Rotating before bounding: an Ising model with transverse fields on some sites on a tetrahedron

Each site has a spin ½ with Pauli matrices X, Y, Z, and a string is a product of these. Enclose the lowest eigenvalue E₀ of
  (a) H = −2Z₁Z₂ − 2Z₁Z₃ − 2Z₁Z₄ − 2Z₂Z₃ − 2Z₂Z₄ − 2Z₃Z₄ − 4X₂ − X₃ − 2X₄
  (b) H = −2Z₁Z₂ − Z₁Z₃ − 2Z₁Z₄ − Z₂Z₃ − 2Z₂Z₄ − Z₃Z₄ − 2X₄
  (c) H = −Z₁Z₂ − Z₁Z₃ − Z₁Z₄ − Z₂Z₃ − Z₂Z₄ − Z₃Z₄ − X₂ − X₃ − 2X₄

Bounds, including intermediate ones, are rounded outwards (lower ones down, upper ones up). Percentages come from the rounded numbers as printed.

(a) A sum Σ aP of mutually anticommuting strings squares to Σ a², so it is at least −√(Σ a²). Splitting the terms into such groups,
  −4X₂ − 2Z₁Z₂ ≥ −√(16 + 4) = −2√5
  −X₃ − 2Z₁Z₃ ≥ −√(1 + 4) = −√5
  −2X₄ − 2Z₁Z₄ ≥ −√(4 + 4) = −2√2
  −2Z₂Z₃ − 2Z₂Z₄ − 2Z₃Z₄ ≥ −6 (term by term)
and E₀ ≥ −6 − 2√2 − 3√5 ≥ −15.5367.

A unitary U = exp(iθG/2) keeps the spectrum but changes this bound, so G and θ can be chosen to improve it. A string P that anticommutes with G becomes U†PU = cP + i·sPG, where c = cos θ and s = sin θ. G = Y₂Z₄ with c = 0.96, s = 0.28 sends
  −2Z₁Z₂ → −1.92Z₁Z₂ − 0.56Z₁X₂Z₄, −2Z₂Z₃ → −1.92Z₂Z₃ − 0.56X₂Z₃Z₄, −2Z₂Z₄ → −1.92Z₂Z₄ − 0.56X₂, −4X₂ → −3.84X₂ + 1.12Z₂Z₄, −2X₄ → −1.92X₄ − 0.56Y₂Y₄
and gives H′ = −1.92Z₁Z₂ − 0.56Z₁X₂Z₄ − 2Z₁Z₃ − 2Z₁Z₄ − 1.92Z₂Z₃ − 0.56X₂Z₃Z₄ − 0.8Z₂Z₄ − 4.4X₂ − 2Z₃Z₄ − X₃ − 1.92X₄ − 0.56Y₂Y₄.

Grouping again,
  −4.4X₂ − 1.92Z₁Z₂ − 0.56Y₂Y₄ ≥ −4.834
  −X₃ − 2Z₁Z₃ ≥ −2.237
  −1.92Z₂Z₃ − 0.56Z₁X₂Z₄ ≥ −2
  −1.92X₄ − 2Z₁Z₄ ≥ −2.773
  −0.8Z₂Z₄ − 0.56X₂Z₃Z₄ ≥ −0.977
  −2Z₃Z₄ ≥ −2
so E₀ ≥ −14.821.

For an upper bound, use the original H and take these blocks side by side (unnormalized, with Z = 1 on ↑):
  3|↑↑⟩ + |↑↓⟩ on sites 1 and 2, with ⟨Z₁⟩ = 1, ⟨X₂⟩ = 3/5, ⟨Z₂⟩ = ⟨Z₁Z₂⟩ = 4/5
  7|↑↑⟩ + |↑↓⟩ + |↓↑⟩ on sites 3 and 4, with ⟨X₃⟩ = ⟨X₄⟩ = 14/51, ⟨Z₃⟩ = ⟨Z₄⟩ = 49/51, ⟨Z₃Z₄⟩ = 47/51
A term's mean is the product of its parts' means in the blocks. This gives ⟨H⟩ = −2·(4/5) − 2·(49/51) − 2·(49/51) − 2·(4/5)·(49/51) − 2·(4/5)·(49/51) − 2·(47/51) − 4·(3/5) − 14/51 − 2·(14/51) = −3464/255 ≤ −13.5843.

Hence −14.821 ≤ E₀ ≤ −13.5843, a gap of 9.1% of the trial energy's depth below the spectrum's mean (at 0). Numerically (uncertified) E₀ ≈ −13.6550, so the lower bound has 94% of the slack.

(b) Grouping the terms,
  −2X₄ − 2Z₁Z₄ ≥ −√(4 + 4) = −2√2
  −2Z₁Z₂ − Z₁Z₃ − Z₂Z₃ − 2Z₂Z₄ − Z₃Z₄ ≥ −7 (term by term)
and E₀ ≥ −7 − 2√2 ≥ −9.8285.

G = Z₁Y₄ with c = 0.6, s = −0.8 sends
  −2Z₁Z₄ → −1.2Z₁Z₄ + 1.6X₄, −2Z₂Z₄ → −1.2Z₂Z₄ + 1.6Z₁Z₂X₄, −Z₃Z₄ → −0.6Z₃Z₄ + 0.8Z₁Z₃X₄, −2X₄ → −1.2X₄ − 1.6Z₁Z₄
and gives H′ = −2Z₁Z₂ − Z₁Z₃ − 2.8Z₁Z₄ + 0.4X₄ − Z₂Z₃ − 1.2Z₂Z₄ + 1.6Z₁Z₂X₄ − 0.6Z₃Z₄ + 0.8Z₁Z₃X₄.

Grouping again,
  −2Z₁Z₂ ≥ −2
  −Z₁Z₃ ≥ −1
  −Z₂Z₃ ≥ −1
  0.4X₄ − 0.6Z₃Z₄ ≥ −0.722
  1.6Z₁Z₂X₄ − 2.8Z₁Z₄ ≥ −3.225
  0.8Z₁Z₃X₄ − 1.2Z₂Z₄ ≥ −1.443
so E₀ ≥ −9.39.

For an upper bound, use the original H and take these blocks side by side:
  |↑↑⟩ on sites 1 and 3, with ⟨Z₁⟩ = ⟨Z₃⟩ = ⟨Z₁Z₃⟩ = 1
  5|↑↑⟩ + |↑↓⟩ on sites 2 and 4, with ⟨Z₂⟩ = 1, ⟨X₄⟩ = 5/13, ⟨Z₄⟩ = ⟨Z₂Z₄⟩ = 12/13
This gives ⟨H⟩ = −2 − 1 − 2·(12/13) − 1 − 2·(12/13) − 12/13 − 2·(5/13) = −122/13 ≤ −9.3846.

Hence −9.39 ≤ E₀ ≤ −9.3846, a gap of 0.058% of the trial energy's depth below the spectrum's mean (at 0). Numerically E₀ ≈ −9.38516, so the lower bound has 90% of the slack.

(c) Grouping the terms,
  −X₂ − Z₁Z₂ ≥ −√(1 + 1) = −√2
  −X₃ − Z₁Z₃ ≥ −√(1 + 1) = −√2
  −2X₄ − Z₁Z₄ ≥ −√(4 + 1) = −√5
  −Z₂Z₃ − Z₂Z₄ − Z₃Z₄ ≥ −3 (term by term)
and E₀ ≥ −3 − 2√2 − √5 ≥ −8.0645.

G = Z₂Y₄ with c = 0.96, s = 0.28 sends
  −Z₁Z₄ → −0.96Z₁Z₄ − 0.28Z₁Z₂X₄, −Z₂Z₄ → −0.96Z₂Z₄ − 0.28X₄, −Z₃Z₄ → −0.96Z₃Z₄ − 0.28Z₂Z₃X₄, −X₂ → −0.96X₂ − 0.28Y₂Y₄, −2X₄ → −1.92X₄ + 0.56Z₂Z₄
and gives H′ = −Z₁Z₂ − Z₁Z₃ − 0.96Z₁Z₄ − 0.28Z₁Z₂X₄ − Z₂Z₃ − 0.4Z₂Z₄ − 2.2X₄ − 0.96Z₃Z₄ − 0.28Z₂Z₃X₄ − 0.96X₂ − 0.28Y₂Y₄ − X₃.

Grouping again,
  −0.96X₂ − Z₁Z₂ ≥ −1.387
  −X₃ − Z₁Z₃ ≥ −1.415
  −Z₂Z₃ ≥ −1
  −2.2X₄ − 0.96Z₁Z₄ − 0.28Y₂Y₄ ≥ −2.417
  −0.28Z₁Z₂X₄ − 0.4Z₂Z₄ ≥ −0.489
  −0.28Z₂Z₃X₄ − 0.96Z₃Z₄ ≥ −1
so E₀ ≥ −7.708.

For an upper bound, use the original H and take these blocks side by side:
  |↑⟩ on site 1, with ⟨Z₁⟩ = 1
  5|↑⟩ + |↓⟩ on site 2, with ⟨X₂⟩ = 5/13, ⟨Z₂⟩ = 12/13
  5|↑⟩ + |↓⟩ on site 3, with ⟨X₃⟩ = 5/13, ⟨Z₃⟩ = 12/13
  3|↑⟩ + |↓⟩ on site 4, with ⟨X₄⟩ = 3/5, ⟨Z₄⟩ = 4/5
This gives ⟨H⟩ = −12/13 − 12/13 − 4/5 − (12/13)·(12/13) − (12/13)·(4/5) − (12/13)·(4/5) − 5/13 − 5/13 − 2·(3/5) = −5868/845 ≤ −6.9443.

Hence −7.708 ≤ E₀ ≤ −6.9443, a gap of 11% of the trial energy's depth below the spectrum's mean (at 0). Numerically E₀ ≈ −6.9633, so the lower bound has 98% of the slack.